Testing twelve moments of four fermion modes

The c are fermion operators, and n = c†c. Does any state have these means?
  (a) ⟨n₂⟩ = 0.6, ⟨n₄⟩ = 0.3, ⟨n₁n₂⟩ = 0.25, ⟨n₁n₄⟩ = 0.2, ⟨n₂n₃⟩ = 0.2, ⟨n₂n₄⟩ = 0.05, ⟨n₃n₄⟩ = 0.05, ⟨c†₂c₄⟩ = 0.4, ⟨n₂c†₁c₃⟩ = 0.3, ⟨n₃c†₂c₄⟩ = 0.1, ⟨n₄c†₁c₃⟩ = 0.1, ⟨c†₁c†₂c₄c₃⟩ = 0.15
  (b) ⟨n₂⟩ = 0.54, ⟨n₄⟩ = 0.96, ⟨n₁n₂⟩ = 0.34, ⟨n₁n₄⟩ = 0.36, ⟨n₂n₃⟩ = 0.04, ⟨n₂n₄⟩ = 0.46, ⟨n₃n₄⟩ = 0.04, ⟨c†₂c₄⟩ = −0.26, ⟨n₂c†₁c₃⟩ = −0.06, ⟨n₃c†₂c₄⟩ = 0.16, ⟨n₄c†₁c₃⟩ = 0.32, ⟨c†₁c†₂c₄c₃⟩ = −0.04
  (c) ⟨n₂⟩ = 0.45, ⟨n₄⟩ = 0.55, ⟨n₁n₂⟩ = 0.2, ⟨n₁n₄⟩ = 0.25, ⟨n₂n₃⟩ = 0.2, ⟨n₂n₄⟩ = 0.05, ⟨n₃n₄⟩ = 0.35, ⟨c†₂c₄⟩ = 0.4, ⟨n₂c†₁c₃⟩ = 0.3, ⟨n₃c†₂c₄⟩ = 0.2, ⟨n₄c†₁c₃⟩ = 0.15, ⟨c†₁c†₂c₄c₃⟩ = 0.3
  (d) ⟨n₂⟩ = 0.16, ⟨n₄⟩ = 0.8, ⟨n₁n₂⟩ = 0, ⟨n₁n₄⟩ = 0.64, ⟨n₂n₃⟩ = 0.16, ⟨n₂n₄⟩ = 0, ⟨n₃n₄⟩ = 0.16, ⟨c†₂c₄⟩ = −0.16, ⟨n₂c†₁c₃⟩ = 0, ⟨n₃c†₂c₄⟩ = −0.16, ⟨n₄c†₁c₃⟩ = −0.32, ⟨c†₁c†₂c₄c₃⟩ = 0

(a) For A = x₁·n₂c₃ + x₂·c†₂c₄c₃ + x₃·c†₄c₂c₁ + x₄·c†₄c₃c₂ with real x, every state has ⟨A†A + AA†⟩ = xᵀMx ≥ 0 (the T2 condition). Here Mᵢⱼ is the real part of ⟨Oᵢ†Oⱼ + OⱼOᵢ†⟩, for the operators O in A. The given means are real, so the adjoint of each operator has the same mean:
  M₁₁ = ⟨n₂⟩; M₁₂ = ⟨n₃c†₂c₄⟩; M₁₃ = −⟨c†₁c†₂c₄c₃⟩; M₁₄ = −⟨c†₂c₄⟩ + ⟨n₃c†₂c₄⟩
  M₂₂ = ⟨n₂⟩ − ⟨n₂n₃⟩ − ⟨n₂n₄⟩ + ⟨n₃n₄⟩; M₂₃ = 0; M₂₄ = 0
  M₃₃ = ⟨n₄⟩ + ⟨n₁n₂⟩ − ⟨n₁n₄⟩ − ⟨n₂n₄⟩; M₃₄ = −⟨n₂c†₁c₃⟩ + ⟨n₄c†₁c₃⟩
  M₄₄ = ⟨n₄⟩ + ⟨n₂n₃⟩ − ⟨n₂n₄⟩ − ⟨n₃n₄⟩
With the given numbers, M = [[0.6, 0.1, −0.15, −0.3], [0.1, 0.4, 0, 0], [−0.15, 0, 0.3, −0.2], [−0.3, 0, −0.2, 0.4]]. No principal 2 × 2 minor is negative. Completing squares,
  20xᵀMx = (1/2)(x₁ + 4x₂)² + (1/2)(−3x₁ − 2x₃ + 4x₄)² + (−3x₁ + 2x₃)² − 2x₁².

The squared forms are independent, so a negative coefficient makes xᵀMx negative for some x, and no state has these means. For example, A = 2n₂c₃ − c†₂c₄c₃ + 3c†₄c₂c₁ + 3c†₄c₃c₂ demands 5⟨n₂⟩ + 18⟨n₄⟩ − 12⟨c†₂c₄⟩ + 9⟨n₁n₂⟩ − 9⟨n₁n₄⟩ + 8⟨n₂n₃⟩ − 19⟨n₂n₄⟩ − 8⟨n₃n₄⟩ − 18⟨n₂c†₁c₃⟩ + 8⟨n₃c†₂c₄⟩ + 18⟨n₄c†₁c₃⟩ − 12⟨c†₁c†₂c₄c₃⟩ ≥ 0, but 5·0.6 + 18·0.3 − 12·0.4 + 9·0.25 − 9·0.2 + 8·0.2 − 19·0.05 − 8·0.05 − 18·0.3 + 8·0.1 + 18·0.1 − 12·0.15 = −0.3.

(b) With the given numbers, M = [[0.54, 0.16, 0.04, 0.42], [0.16, 0.08, 0, 0], [0.04, 0, 0.48, 0.38], [0.42, 0, 0.38, 0.5]]. Completing squares,
  50xᵀMx = 4(2x₁ + x₂)² + (1/11)(11x₁ + 2x₃ + 21x₄)² + (1/2860)(260x₃ + 167x₄)² − (6459/260)x₄².

No state has these means: A = n₂c₃ − c†₂c₄c₃ + c†₄c₂c₁ − c†₄c₃c₂ demands 2⟨n₂⟩ + 2⟨n₄⟩ + 2⟨c†₂c₄⟩ + ⟨n₁n₂⟩ − ⟨n₁n₄⟩ − 3⟨n₂n₄⟩ + 2⟨n₂c†₁c₃⟩ − 4⟨n₃c†₂c₄⟩ − 2⟨n₄c†₁c₃⟩ − 2⟨c†₁c†₂c₄c₃⟩ ≥ 0, but 2·0.54 + 2·0.96 + 2·(−0.26) + 0.34 − 0.36 − 3·0.46 + 2·(−0.06) − 4·0.16 − 2·0.32 − 2·(−0.04) = −0.24.

(c) With the given numbers, M = [[0.45, 0.2, −0.3, −0.2], [0.2, 0.55, 0, 0], [−0.3, 0, 0.45, −0.15], [−0.2, 0, −0.15, 0.35]]. Completing squares,
  20xᵀMx = (1/11)(4x₁ + 11x₂)² + (−2x₁ + 3x₃ − x₄)² + 6(−x₁ + x₄)² − (27/11)x₁².

No state has these means: A = n₂c₃ + c†₄c₂c₁ + c†₄c₃c₂ demands ⟨n₂⟩ + 2⟨n₄⟩ − 2⟨c†₂c₄⟩ + ⟨n₁n₂⟩ − ⟨n₁n₄⟩ + ⟨n₂n₃⟩ − 2⟨n₂n₄⟩ − ⟨n₃n₄⟩ − 2⟨n₂c†₁c₃⟩ + 2⟨n₃c†₂c₄⟩ + 2⟨n₄c†₁c₃⟩ − 2⟨c†₁c†₂c₄c₃⟩ ≥ 0, but 0.45 + 2·0.55 − 2·0.4 + 0.2 − 0.25 + 0.2 − 2·0.05 − 0.35 − 2·0.3 + 2·0.2 + 2·0.15 − 2·0.3 = −0.05.

(d) With the given numbers, M = [[0.16, −0.16, 0, 0], [−0.16, 0.16, 0, 0], [0, 0, 0.16, −0.32], [0, 0, −0.32, 0.8]]. Completing squares,
  25xᵀMx = 4(x₁ − x₂)² + 4(x₃ − 2x₄)² + 4x₄².

No square has a negative coefficient, which proves nothing by itself. But the means are those of |1010⟩ + 4|1001⟩ − 2|0110⟩ − 2|0011⟩ (created in the order of the modes), of squared norm 25.